Testing the textbook uncertainty estimate for a Coulomb-plus-linear potential in three dimensions

(a) A particle in three dimensions has H = −∇² + V with V = 9r − 4/r (ħ²/2m = 1). E₀ is its lowest energy. The kinetic energy here is at least (9/4)/⟨r²⟩. Let C be the minimum over s > 0 of F = 9/(4s²) + V(s). Prove or refute the claim E₀ ≥ C.
(b) E₀ is its lowest energy with angular momentum ℓ = 1. The kinetic energy here is at least (25/4)/⟨r²⟩. Let C be the minimum over s > 0 of F = 25/(4s²) + V(s). The rest is as in (a).

Bounds, including those on C, are rounded outwards (lower ones down, upper ones up). Gaps and percentages come from the rounded numbers as printed.

(a) The ground state has no node, so work among radial states. Here ∇²ψ = ψ″ + 2ψ′/r, with weight r².

Jensen's inequality would settle it if V were convex in r², but 9r and −4/r are concave in it. Here F = 9s − 4/s + 9/(4s²), and
  s²(F − 199/40) = 9s³ − 199s²/40 − 4s + 9/4 = (s − 3/5)²(9s + 37/60) + (125/24)(s − 78/125)² ≥ 0
while F(3/5) = 27/5 − 20/3 + 25/4 = 299/60 < 4.99. So C is at most that, and at least 199/40 > 4.97.

The state ψ = e^(−ar) has ⟨rⁿ⁺¹⟩/⟨rⁿ⟩ = (n + 3)/(2a), and kinetic energy a². So ⟨H⟩ = a² + 27/(2a) − 4a, which has a minimum near a = 2.84, and a = 3 gives E₀ ≤ 9 + 9/2 − 12 = 3/2 = 1.5. That is less than C, so the claim is false.

A valid lower bound. For real W(r), integrating ‖ψ′ + Wψ‖² by parts gives H = A†A + U, with A = d/dr + W and U = V + div W − W², where div W = W′ + 2W/r (it is enough to treat ψ that vanish near r = 0). As A†A ≥ 0, E₀ ≥ inf U, and a number lies under U if the difference can be written with no negative term. With W = a, U = 9r − a² + (2a − 4)/r, and inf U is largest near a = 2.64. For W = 5/2,
  div W = 5/r and W² = 25/4
  U = 9r − 25/4 + 1/r
  r(U + 1/4) = 9r² − 6r + 1 = 9(r − 1/3)² ≥ 0
so E₀ ≥ −1/4 = −0.25.

So −0.25 ≤ E₀ ≤ 1.50, a gap of 22% of the kinetic energy (7.83). Numerically (uncertified) E₀ ≈ 1.292. On the same scale the lower bound misses it by 20%, and the upper by 2.7%. C ≈ 4.979 lies above the numerical E₀ by 47% of that scale.

(b) Writing ψ = rYf(r), with Y a spherical harmonic, makes f a radial function in 5 dimensions, with ∇²f = f″ + 4f′/r and weight r⁴.

Jensen's inequality would settle it if V were convex in r², but 9r and −4/r are concave in it. Here F = 9s − 4/s + 25/(4s²), and
  s²(F − 281/25) = 9s³ − 281s²/25 − 4s + 25/4 = 9s(s − 1)² + (169/25)(s − 25/26)² ≥ 0
while F(1) = 9 − 4 + 25/4 = 45/4 = 11.25. So C is at most that, and at least 281/25 = 11.24.

The state f = e^(−a²r²/2) has ⟨rⁿ⁺²⟩/⟨rⁿ⟩ = (n + 5)/(2a²) and ⟨r⟩ = 8/(3√π·a), and kinetic energy 5a²/2. So ⟨H⟩ = 5a²/2 + 24/(√π·a) − 16a/(3√π), which has a minimum near a = 1.63, and a = 3/2 gives E₀ ≤ 45/8 + 16/√π − 8/√π = 45/8 + 8/√π < 10.14. That is less than C, so the claim is false.

A valid lower bound. For real W(r), integrating ‖f′ + Wf‖² by parts gives H = A†A + U, with A = d/dr + W and U = V + div W − W², where div W = W′ + 4W/r (it is enough to treat f that vanish near r = 0). With W = a, U = 9r − a² + (4a − 4)/r, and inf U is largest near a = 2.47. For W = 5/2,
  div W = 10/r and W² = 25/4
  U = 9r − 25/4 + 6/r
  r(U − 67/8) = 9r² − 117r/8 + 6 = 9(r − 13/16)² + 15/256 ≥ 0
so E₀ ≥ 67/8 > 8.37.

So 8.37 ≤ E₀ ≤ 10.14, a gap of 26% of the kinetic energy (6.69). Numerically (uncertified) E₀ ≈ 9.888. On the same scale the lower bound misses it by 23%, and the upper by 3.8%. C ≈ 11.246 lies above the numerical E₀ by 20% of that scale.